Error bounds on the dipole moment μ_z of IBr

IBr has a bond of 2.50 Å, with z pointing from I to Br. Ĥ is the Coulomb Hamiltonian of 10 electrons (50 more are frozen) in 8 orbitals: 12σ² 6π⁴ 7π⁴ of Hartree–Fock (RHF) in def2-TZVP (whose core potential replaces a further 28 electrons, not counted in the labels), and the span of their 3 most occupied MP2 natural virtuals. Its rounded integrals define a finite-basis problem, not the continuum one. Energies are in mEh, with totals counted from E(RHF) = −2869.082 Eh. The Fock levels are 12σ −498, 6π −472, 7π −380, 13σ 47 and 8π 413. Percentages are uncertified weights of vectors in excitations i → a of the RHF determinant (only the largest are listed).

ψ is the lowest of 326 ¹A₁ states (in C₂v), and A is the dipole moment μ_z, Σqz over all charges q, about the centre of nuclear charge (in D). Operators are projected on these states. Enclose ⟨A⟩ in ψ from the means E, a and standard deviations σ, Δ of Ĥ, A in trial states φ: configuration interaction truncated by excitation rank. A sharp floor under the second level may be used. Bounds are rounded outwards. Widths are taken from the printed bounds; other table entries, intermediate steps and diagnostics use unrounded values.

As an exception, ratios quoted in the text come from the printed numbers. Bounds on sin θ and the margin after ± are rounded up, and the worst-case cos θ down.

The one-electron matrix of A has the rounded eigenvalues −8.13 (×2), −6.88, −1.8 (×2), 4.47, 5.71 (×2), and the frozen electrons add 11.99. Filling the unrounded ones from either end with 5 pairs gives A₋ = −41.5 ≤ A ≤ A₊ = 36.6. Shell by shell, RHF gives 11.988 (frozen electrons) − 2×1.864 (12σ) − 4×3.648 (6π) + 4×1.355 (7π) ≈ −0.91. The determinant's Δ² = 2×5.64² (12σ → 13σ) + 4×3.44² (7π → 8π) + 4×0.669² (6π → 8π) ≈ 10.6², and its σ² = 215² is 34% 12σ 7π → 13σ 8π, 22% 12σ² → 13σ² and 18% 6π² → 8π². The second ¹A₁ level (74% 7π² → 13σ²), rounded down, is β = 269. A verified Cholesky factorization of Ĥ − β plus a rank-one term proves that only ψ lies below it (this step needs the whole matrix, and is not timed below).

Write ψ = φ cos θ + χ sin θ, with χ ⊥ φ. Any admixture of levels above β adds to the spread of φ's energy, so (Temple, Eckart) tan θ ≤ σ/(β − E), which for CISD is 53.28/(269 + 40.0): at worst, sin θ = 0.1700 and cos θ = 0.9854. If B ⪰ 0 has mean b in φ, Cauchy–Schwarz gives ⟨B⟩ ≥ ⟨ψ|B|φ⟩²/b ≥ (b cos θ − Δ sin θ)²/b for a positive bracket (Weinhold). Here a = −0.76 and Δ = 8.777. For B = A + 41.5 the bracket is 40.74×0.9854 − 8.777×0.1700 = 38.65, so ⟨A⟩ ≥ −41.5 + 38.65²/40.74 ≈ −4.9. For B = 36.6 − A the bracket is 37.36×0.9854 − 8.777×0.1700 = 35.32, so ⟨A⟩ ≤ 36.6 − 35.32²/37.36 ≈ 4. Without Δ, the bound a ± (A₊ − A₋) sin θ = −0.76 ± 13.3 is 3.3 times as wide.

The same steps for each trial state, with the milliseconds taken to find it, give:
φ | dimension | ms | E | σ | a | Δ | sin θ ≤ | lower | upper
RHF | 1 | <0.1 | 0.0 | 215 | −0.91 | 10.6 | 0.625 | −26.1 | 23.0
CISD | 43 | 0.3 | −40.0 | 53.3 | −0.76 | 8.78 | 0.170 | −4.9 | 3.2
CISDT | 127 | 0.7 | −40.5 | 42.0 | −0.80 | 8.71 | 0.135 | −3.9 | 2.2
CISDTQ | 249 | 2 | −41.3 | 8.60 | −0.79 | 8.63 | 0.0278 | −1.3 | −0.2
CISDTQ5 | 308 | 4 | −41.3 | 2.37 | −0.79 | 8.63 | 0.00765 | −0.93 | −0.65

Every interval contains the RHF value, −0.914, so the direction of the correlation shift is not decided. ⟨A⟩ is negative, as CISDTQ is the first to prove, so that the Br end is the negative one. The width at CISDTQ5 is 2.3 times 0.124, the distance from RHF's −0.914 to the uncertified true −0.790.

Diagonalization (uncertified) gives E₀ = −41.34 and ⟨A⟩ = −0.790, and locates the slack. For some of the trial states, the table compares the bound on sin θ that an exact E₀ would allow with the true value, and then shows what the error χ is made of and how much it changes ⟨A⟩:
φ | E − E₀ | Eckart's √((E − E₀)/(β − E₀)) | true sin θ | χ | unsigned cosine of χ and (A − a)φ | linear term, sin 2θ ⟨χ, Aφ⟩ | ⟨A⟩ − a
CISD | 1.3 | 0.065 | 0.026 | 61% quadruples | 0.069 | −0.032 | −0.029
CISDT | 0.86 | 0.053 | 0.021 | 92% quadruples | 0.030 | 0.011 | 0.012
CISDTQ | 0.025 | 0.0091 | 0.0030 | 90% 5-fold excitations | 0.026 | −0.0013 | −0.0013
CISDTQ5 | 0.0018 | 0.0025 | 0.00077 | 98% 6-fold excitations | 0.0059 | 7.9×10⁻⁵ | 8.2×10⁻⁵

At CISDT, the bound on sin θ is 6.4 times the truth: it allows for an error only 310 above E₀, while the root-mean-square excitation is 1970. For CISDT, (A − a)φ is 93% singles and χ mainly quadruples, and taking the two as parallel overstates the linear term 33-fold.

With CISDTQ5's sin θ ≤ 0.00765, other observables are bounded too:
observable | range | RHF | a | Δ | lower | upper
occupation of 13σ, the number of electrons in that orbital | [0, 2] | 0 | 0.0510 | 0.296 | 0.0465 | 0.0557
quadrupole moment Θ_zz, ½Σq(3z² − r²) over all charges q, about the centre of nuclear charge (in ea₀²) | [−26.6, 29.8] | 4.39 | 4.78 | 9.31 | 4.63 | 4.92

Varying I–Br, with new orbitals, CISDTQ5 gives:
I–Br | β − E | σ | sin θ ≤ | range | a | Δ | lower | upper
2.20 Å | 456 | 2.54 | 0.00559 | [−37.3, 33.7] | −0.32 | 8.49 | −0.42 | −0.22
2.50 Å | 310 | 2.37 | 0.00765 | [−41.5, 36.6] | −0.79 | 8.63 | −0.93 | −0.65
2.90 Å | 161 | 2.30 | 0.0144 | [−47.6, 40.1] | −1.14 | 8.52 | −1.40 | −0.88
3.40 Å | 64 | 2.69 | 0.0421 | [−57, 44] | −1.0 | 7.69 | −1.8 | −0.2